Cutting a heptagonal antiprism into fragments: lower bounds in the attractive Hubbard model

The 14 sites have one orbital each, and the 28 bonds are 1–2–…–14, 1–3, 1–13, 1–14, 2–4, 2–14, 3–5, 4–6, 5–7, 6–8, 7–9, 8–10, 9–11, 10–12, 11–13 and 12–14. The Hamiltonian is H = −t Σ hᵢⱼ + U Σ nᵢ↑nᵢ↓, where hᵢⱼ = Σσ (c†ᵢσ cⱼσ + h.c.) hops along a bond. Here t = 1 and U = −6, so energies are in units of t.

We bound E₀, the lowest energy of this finite lattice model with 13 electrons, using interacting pieces of at most five sites.

Bounds are rounded outwards (lower ones down, upper ones up). Gaps and percentages come from the printed numbers.

From above, the best determinant found gives −44.288 and a matrix-product state of bond dimension 200 gives E₀ ≤ −46.980, with a hopping energy of −17.1. For a lower bound, put xᵢ = nᵢ − 1 and qᵢ = xᵢ²/2. Since Σxᵢ = −1, the on-site terms equal −6Σqᵢ + 3, and any multiple μ(Σxᵢ + 1) can be subtracted. If H is cut into pieces, E₀ is at least the sum of their lowest eigenvalues, each taken over all electron numbers N and spins S (Anderson's bound).

Start with the triangles. Each term is shared equally among those of the 14 pieces that contain it. Here μ = 0.6, which leaves a constant of 2.4. Like pieces share a row.

piece | how many | N, S | energy ≥
−0.5(h₁₂ + h₂₃) − h₁₃ − 2(q₁ + q₂ + q₃) − 0.2(x₁ + x₂ + x₃) | 14 | 2, 0 | −4.490

So E₀ ≥ 2.4 − 14×4.490 = −60.460. The pieces' ground states disagree: ⟨q₁⟩ is 0.344 in {1, 2, 3} but 0.416 in {1, 2, 14} (the symmetry-averaged trial state has 0.391). Moving a little of a term to the piece where it contributes the higher energy raises the sum.

The next table tunes the shares, then adds a free-electron piece that spans the whole graph (its minimum is −Σ|one-electron levels|), and then lets overlapping pieces trade terms Sᵢ·Sⱼ, xᵢxⱼ and longer hops that cancel in the sum. Each entry has its own tuned μ.

pieces | how many | sites in each | equal | tuned | free piece | trades | gap/hopping energy | seconds
bonds | 28 | 2 | −75.04 | −75.04 | −59.62 | −59.62 | 74% | 0.2
stars (a site and its neighbours) | 14 | 5 | −52.68 | −51.22 | −51.22 | −50.95 | 23% | 0.8
connected triples | 56 | 3 | −63.76 | −57.91 | −56.41 | −56.41 | 55% | 0.5
triangles | 14 | 3 | −60.26 | −58.17 | −56.41 | −56.41 | 55% | 0.1
connected sets of four | 112 | 4 | −61.51 | −53.79 | −53.71 | −53.20 | 36% | 2.3
fused triangles (joined in pairs where they share a bond) | 14 | 4 | −55.43 | −54.51 | −53.96 | −53.86 | 40% | 0.2

For the stars, the three steps remove 26%, 0% and 5% of the equal shares' gap.

Here is a whole certificate on the stars, with the shares from the column “tuned” rounded. Here μ = 0.2, which leaves a constant of 2.8. Copies are images under the symmetries of H. A piece's slack is its mean in the symmetry-averaged trial state less its bound.

piece | copies | N, S | energy ≥ | slack
−0.15(h₁₂ + h₄₅) − 0.35(h₁₃ + h₂₃ + h₃₄ + h₃₅) − 0.3h₂₄ − 0.15(q₁ + q₅) − (q₂ + q₄) − 3.7q₃ − 0.05(x₂ + x₄) − 0.1x₃ | 14 | 6, 0 | −3.871 | 0.315

So E₀ ≥ 2.8 − 14×3.871 = −51.394. The best entry in the table of all the cuts gives −50.95 ≤ E₀ ≤ −46.980.